Delsarte–Yudin and Cohn–Woo three-point bounds for 21 axes on ℝP⁷ with the inverse-cube repulsion 1/r³

N = 21 undirected axes in ℝ⁸ act as classical particles. Two at an angle θ have the distance r = sin θ. The energy E sums 1/r³ over all 210 pairs, and E₀ is its minimum.

Bounds are rounded outwards (lower ones down, upper ones up). The percentages that pairs and triples leave or close come from the printed bounds.

With t = cos²θ, a pair has f(t) = 1/(1 − t)^(3/2). The zonal polynomials of ℝP⁷ are P₁ = (8t − 1)/7, P₂ = (40t² − 20t + 1)/21, P₃ = (896t³ − 840t² + 180t − 5)/231, P₄ = (3840t⁴ − 5376t³ + 2240t² − 280t + 5)/429, … By the addition theorem, each structure factor S_k = 1 + (2/21) Σ_pairs P_k(t) is a sum of squares. For h = Σ c_k P_k,
E = 220.5 c₀ − 10.5 h(1) + Σ_pairs (f − h) + 10.5 Σ_(k≥1) c_k S_k,
so E₀ ≥ 220.5 c₀ − 10.5 h(1) if h ≤ f and c₁, c₂, … ≥ 0.

Where should h touch f? The uniform moments are ⟨t^j⟩ = 1/8, 3/80, … If S₁ to S_m vanished, a particle's 20 partners would have Σ t^j = 21⟨t^j⟩ − 1 = 13/8, −17/80, … up to j = m. Rule m, the Gauss or Radau quadrature for these sums, puts w partners at each root t of a polynomial. As f's derivatives are nonnegative, its Hermite interpolant there is an h ≤ f. Each has c_k ≥ 0, and proves E₀ ≥ 10.5 Σ w f. The last column is the rule's own 1 + Σ w P_(m+1)(t), which no real configuration can make negative. All entries are calculated from the unrounded t and w.
m | polynomial | t (w) | f(t) | lower bound | S_(m+1)
1 | 160t − 13 | 0.081 (20) | 1.136 | 238.464 | 0.66
At m = 2, the rule has a root outside (0, 1). Rule 1 has S₃ = 1.4, S₄ = 0.74, S₅ = 1.1, S₆ = 0.96, S₇ = 0.99, and nothing negative up to k = 12, so by duality those degrees add nothing.

The tangent at t = 0.08 is, to 5 decimals,
h = 1.13323 + 1.84766(t − 0.08)
= 0.98542 + 1.84766t
= 1.21638 + 1.6167 P₁.
Here f − h = (t − 0.08)² f⁽²⁾(ξ)/2 ≥ 0, h(1) = 2.83308 and E₀ ≥ 238.46.

Rule 1 needs equiangular axes with Σ_z (x·z)(z·y) = (21/8) x·y. Among the 19 triangles on a pair, positive minus negative products of cosines would number (5/8)/√t = 2.1926, so 10.5963 would be positive, which isn't an integer. About one particle, each of its partners would see others at azimuthal cosines 0.222 (×10.596), −0.399 (×8.404), so (from the unrounded values) their structure factors on S⁶ would start 0, 0, 0.87, 0.59, 1.41, 1.41.

For three distinct particles x, y, z let u = x·y, v = x·z, p = y·z − uv and q = (1 − u²)(1 − v²). The zonal polynomials of the azimuths about x become Q₀ = 1, Q₁ = p, Q₂ = (7p² − q)/6, Q₃ = (3p³ − pq)/2, Q₄ = (33p⁴ − 18p²q + q²)/16, Q₅ = (143p⁵ − 110p³q + 15pq²)/48, … Averaged over triples, for i, j of the parity of k, M_k[i, j] = 19⟨u^i v^j Q_k⟩ + ⟨u^(i+j) (1 − u²)^k⟩ is positive semidefinite, by the same addition theorem, and the Gram determinant requires q ≥ p². A semidefinite program adds this up to total degree D, and interval arithmetic verifies its bound (D = 20 lost precision and is left out).
D | moments | nearest shells t (w) with w > 0.06, uncertified | lower bound | seconds
8 | 14 | 0.08 (20) | no gain | 0.1
12 | 33 | 0.08 (20) | no gain | 0.3
16 | 63 | 0.08 (20) | no gain | 1.0

The best of 1000 numerical descents has, numerically, 3 kinds of site (16 + 4 + 1). Its pairs lie at t = 0.02727 (×4), 0.03491 (×2), 0.05491 (×32), 0.06050 (×32), 0.06571 (×32), 0.06628 (×16), 0.08095 (×16), 0.10287 (×8), 0.10473 (×16), 0.10558 (×16), 0.10746 (×8), 0.12072 (×4), 0.12352 (×8), 0.14042 (×16), where f = 1.042, 1.055, 1.088, 1.098, 1.107, 1.108, 1.135, 1.177, 1.181, 1.182, 1.186, 1.213, 1.219, 1.255 (at the unrounded t). Its verified energy gives 238.464 ≤ E₀ ≤ 238.960. Random positions average 285.21, so the correlation energy (the amount that the upper bound saves) is 46.25. Pairs alone leave 1.1% of the correlation energy. Triples close 0% of that at D = 8, 0% at D = 12 and 0% at D = 16, leaving 1.1%.